Charge transfer with four strictly correlated electrons on 8 sites of a square lattice

A finite lattice model has four electrons, at most one per site. The sites are A (3,0), B (2,1), C (3,1), D (0,2), E (2,2), F (3,2), G (1,3), H (2,3):

        A
      B C
  D   E F
    G H

The Coulomb pair energy 60/r is rounded to w = 60, 42, 30, 27, 21, 20, 19, 17 at squared distances r² = 1, 2, 4, 5, 8, 9, 10, 13. For 0 ≤ x ≤ 0.9 the mean occupations are ρ = A 0.1 + x, B 0.4, C 0.3, D 0.3, E 0.7, F 0.5, G 0.7, H 1 − x. A plan is a mixture of configurations (lists of occupied sites) with these means, and V(x) is the least mean repulsion of any plan.

The pair energies are
   B  C  D  E  F  G  H
A 42 60 17 27 30 17 19
B    60 27 60 42 27 30
C       19 42 60 21 27
D          30 20 42 27
E             60 42 60
F                27 42
G                   60

Lower bounds. For a potential u on the sites, let c be the least of repulsion minus summed u over the 70 configurations. Averaging over a plan gives V(x) ≥ c + Σ u_i ρ_i(x), a line of slope u_A − u_H. Each u below is optimal at the stated x, and a configuration that attains c is in brackets.
1. At x = 0, u = (0, 54, 27, 14, 112, 61, 61, 83) has c = 203 − 234 = −31 (AEFG) and Σuρ = 268.5 − 83x, so V ≥ 237.5 − 83x.
2. At x = 0.9, u = (13, 44, 38, 0, 62, 32, 19, 28) has c = 162 − 85 = 77 (ABDH) and Σuρ = 131 − 15x, so V ≥ 208 − 15x.
3. Lines 1 and 2 cross at x ≈ 0.43, where u = (7, 52, 37, 0, 72, 40, 40, 52) has c = 215 − 171 = 44 (ABEG) and Σuρ = 183 − 45x, so V ≥ 227 − 45x.
4. Lines 1 and 3 cross at x ≈ 0.28, where u = (3, 57, 28, 0, 96, 45, 45, 67) has c = 215 − 201 = 14 (ABEG) and Σuρ = 219.7 − 64x, so V ≥ 233.7 − 64x.
5. Lines 2 and 3 cross at x ≈ 0.63, where u = (14, 45, 39, 0, 63, 33, 33, 43) has c = 162 − 102 = 60 (ABDH) and Σuρ = 157.8 − 29x, so V ≥ 217.8 − 29x.
6. Lines 3 and 4 cross at x ≈ 0.35, where u = (14, 59, 41, 0, 89, 47, 47, 69) has c = 215 − 209 = 6 (ABEG) and Σuρ = 225 − 55x, so V ≥ 231 − 55x.
7. Lines 3 and 5 cross at x ≈ 0.58, where u = (7, 50, 37, 0, 68, 38, 38, 48) has c = 215 − 163 = 52 (ABEG) and Σuρ = 173 − 41x, so V ≥ 225 − 41x.

Upper bounds. At both ends, and wherever the highest line changes, a plan attains it:
x = 0: 0.3 BFGH + 0.2 CEGH + 0.2 DEFH + 0.1 AEGH + 0.1 BEGH + 0.1 CDEH costs 0.3·228 + 0.2·252 + 0.2·239 + 0.1·225 + 0.1·279 + 0.1·205 = 237.5.
Lines 1 and 4, x = 3.8/19 = 0.2: 0.3 BFGH + 0.3 CDEH + 0.2 AEFG + 0.1 AEGH + 0.1 BEGH costs 0.3·228 + 0.3·205 + 0.2·203 + 0.1·225 + 0.1·279 = 220.9.
Lines 4 and 6, x = 2.7/9 = 0.3: 0.3 BFGH + 0.3 CDEH + 0.2 AEFG + 0.1 ABEG + 0.1 AEGH costs 0.3·228 + 0.3·205 + 0.2·203 + 0.1·215 + 0.1·225 = 214.5.
Lines 6 and 3, x = 4/10 = 0.4: 0.3 AEFG + 0.3 CDEH + 0.2 BFGH + 0.1 ABEG + 0.1 ABGH costs 0.3·203 + 0.3·205 + 0.2·228 + 0.1·215 + 0.1·195 = 209.
Lines 3 and 7, x = 2/4 = 0.5: 0.4 AEFG + 0.2 CDEH + 0.1 ABEG + 0.1 ABGH + 0.1 BCGH + 0.1 BDFH costs 0.4·203 + 0.2·205 + 0.1·215 + 0.1·195 + 0.1·225 + 0.1·188 = 204.5.
Lines 7 and 5, x = 7.2/12 = 0.6: 0.3 AEFG + 0.3 CDEH + 0.2 ABFG + 0.1 ABEG + 0.1 ABGH costs 0.3·203 + 0.3·205 + 0.2·185 + 0.1·215 + 0.1·195 = 200.4.
Lines 5 and 2, x = 9.8/14 = 0.7: 0.3 AEFG + 0.2 ABFG + 0.2 CDEH + 0.1 ABDH + 0.1 ABEG + 0.1 ACEG costs 0.3·203 + 0.2·185 + 0.2·205 + 0.1·162 + 0.1·215 + 0.1·209 = 197.5.
x = 0.9: 0.3 ACEG + 0.2 ABFG + 0.2 ADEF + 0.1 ABDH + 0.1 ABEG + 0.1 AEFG costs 0.3·209 + 0.2·185 + 0.2·184 + 0.1·162 + 0.1·215 + 0.1·203 = 194.5.
Mixing neighbouring plans attains it in between, so V is exact throughout. Its greatest sag below its end-to-end chord is 9.39, and relative to that the largest gap was 64% with 2 lines, 15% with 3, 9.9% with 4, 5.0% with 5 and 3.2% with 6.

At a kink two potentials are optimal, so their difference stops a combination of counts n from fluctuating:
x | slope | in every optimal plan
0.2 | −83 → −64 | 19n(AB) + 17n(C) + 2n(D) = 19, and also n(ABC) = 1
0.3 | −64 → −55 | 11n(C) + 9n(A) − 2n(D) − 9n(E) = 0
0.4 | −55 → −45 | 7n(D) + 3n(C) − 10n(EH) = −10, and also n(EGH) = 2
0.5 | −45 → −41 | n(ACD) − n(EH) = 0
0.6 | −41 → −29 | 12n(A) + 7n(C) + 5n(D) = 12, and also n(AC) = 1
0.7 | −29 → −15 | n(D) − 13n(G) − 14n(H) = −13, and also n(GH) = 1
For any bias b between −83 and −64, V(x) − bx is least at x = 0.2.